Onsager's bound for Np

In atomic units and in the continuum, 93 electrons around a fixed charge 93 have H = Σ (pᵢ²/2 − 93/rᵢ) + Σ 1/rᵢⱼ, with 4278 pairs. Bound the lowest energy E.

Final and intermediate bounds are rounded outwards (lower ones down, upper ones up), with their coefficients rounded in the safe direction. Gaps and percentages come from the printed numbers.

1. Bare shells. The repulsion is positive and can be dropped. The levels −8649/(2n²), with 2n² places each, fill as 2, 8, 18, 32, 33, so E ≥ −(8649/2)·(2 + 8/4 + 18/9 + 32/16 + 33/25) ≥ −40310.

2. Screened shells. Let v = δ/(e^(δr) − 1). Lowering the centrifugal 1/r² to v² + δv makes −93v solvable (Eckart), with levels −(93/n − nδ/2)²/2 for all ℓ < n. Once n²δ ≥ 186 a level counts as 0, which is higher. Their filled sum is at least
S = −(93 − δ/2)² − 4(93/2 − δ)² − 9(31 − 3δ/2)² − 16(93/4 − 2δ)² = −34596 + 2790δ − 177δ²/2, if δ ≥ 7.44, which unbinds n = 5 and leaves 33 of the 93 at zero energy.
A cloud with potential Q(1/r − v) turns p²/2 − 93/r into Q/93 of the screened operator plus 1 − Q/93 of the bare one, and each is filled separately.

3. Onsager's inequality. The kernel (1 − e^(−μr))/r < 1/r is positive definite, and completing its square about a potential u(r)/r with u(0) = 0 gives Σ 1/rᵢⱼ ≥ Σ u(rᵢ)/rᵢ − ½∫(u′² + u″²/μ²)dr − 93μ/2. For u = Q(1 − rv) the integral term is Q²(δ + δ³/(5μ²))(15 − π²)/36, and (15 − π²)/36 < 1/7. The best μ/δ is near (4Q²/3255)^(1/3). The rows show the best Q from a scan of integers, and a few others.
Q = 46, μ = 1.4δ: E ≥ (46/93)S − (47/93)·40310 − (2116/7 + 2116/(35·1.4²) + 93·1.4/2)δ ≥ −37490 + 981.7δ − 43.78δ², at least −31990 for δ = 11.
Q = 69, μ = 1.8δ: E ≥ (23/31)S − (8/31)·40310 − (4761/7 + 4761/(35·1.8²) + 93·1.8/2)δ ≥ −36080 + 1264δ − 65.67δ², at least −30000 for δ = 9.6.
Q = 93, μ = 2.2δ: E ≥ S − (8649/7 + 8649/(35·2.2²) + 93·2.2/2)δ ≥ −34600 + 1401δ − 88.5δ², at least −29060 for δ = 7.9.

4. A trial state. For this bound, take the filling 1s² 2p⁶ 2s² 3d¹⁰ 3s² 3p⁶ 4f¹⁴ 4s² 4p⁶ 4d¹⁰ 5g¹⁸ 5s² 5p⁶ 5d⁷, which needn't be the atom's own. Average over determinants and drop exchange. By Newton's theorem each pair repels by at most ⟨1/r⟩ of its later member, so each subshell sees a point charge Z* and can be hydrogenic. Within a nodeless one there is a further factor 1 − C(4n, 2n)/16ⁿ, at most 5/8 for 1s, 0.73 for 2p, 0.78 for 3d, 0.81 for 4f and 0.83 for 5g. Some combination of hydrogenic 3d, 4d and 5d is orthogonal to the 3d and 4d already chosen, and serves as 5d with energy at most −Z*²/50; likewise for 2s, 3s, 3p, 4s, 4p, 4d, 5s and 5p.
1s²: Z* = 93 − 5/16 = 92.6875, energy −2·92.6875²/2 ≤ −8590
2p⁶: Z* = 93 − 2 − 2.5·0.73 = 89.175, energy −6·89.175²/8 ≤ −5964
2s²: Z* = 93 − 8 − 0.5 = 84.5, energy −2·84.5²/8 ≤ −1785
3d¹⁰: Z* = 93 − 10 − 4.5·0.78 = 79.49, energy −10·79.49²/18 ≤ −3510
3s²: Z* = 93 − 20 − 0.5 = 72.5, energy −2·72.5²/18 ≤ −584
3p⁶: Z* = 93 − 22 − 2.5 = 68.5, energy −6·68.5²/18 ≤ −1564
4f¹⁴: Z* = 93 − 28 − 6.5·0.81 = 59.735, energy −14·59.735²/32 ≤ −1561
4s²: Z* = 93 − 42 − 0.5 = 50.5, energy −2·50.5²/32 ≤ −159
4p⁶: Z* = 93 − 44 − 2.5 = 46.5, energy −6·46.5²/32 ≤ −405
4d¹⁰: Z* = 93 − 50 − 4.5 = 38.5, energy −10·38.5²/32 ≤ −463
5g¹⁸: Z* = 93 − 60 − 8.5·0.83 = 25.945, energy −18·25.945²/50 ≤ −242
5s²: Z* = 93 − 78 − 0.5 = 14.5, energy −2·14.5²/50 ≤ −8.4
5p⁶: Z* = 93 − 80 − 2.5 = 10.5, energy −6·10.5²/50 ≤ −13
5d⁷: Z* = 93 − 86 − 3 = 4, energy −7·4²/50 ≤ −2.2
The sum is −24850.6, and rounding up, E ≤ −24850.

Result: −29060 ≤ E ≤ −24850. Relative to the trial state's total binding, 24850, the gaps are 62.2% (no repulsion) and 16.9% (Onsager). Screening with Q = 93 closes 72.8% of the first gap.

Uncertified slack: at Q = 93 and δ = 7.9 the true one-particle levels are 1s² −3965, 2s² −745, 2p⁶ −740, 3s² −183, 3p⁶ −179, 3d¹⁰ −169, 4s² −28, 4p⁶ −24, 4d¹⁰ −16, 4f¹⁴ −2.5, with 33 left near zero. They sum to about −17385, against S ≈ −18078, so step 2 loses 693. A numerical mean field with exchange gives −26332, which is 1482 below the trial bound. That leaves 2035 of the gap 4210 to Onsager's step and that estimate's own error.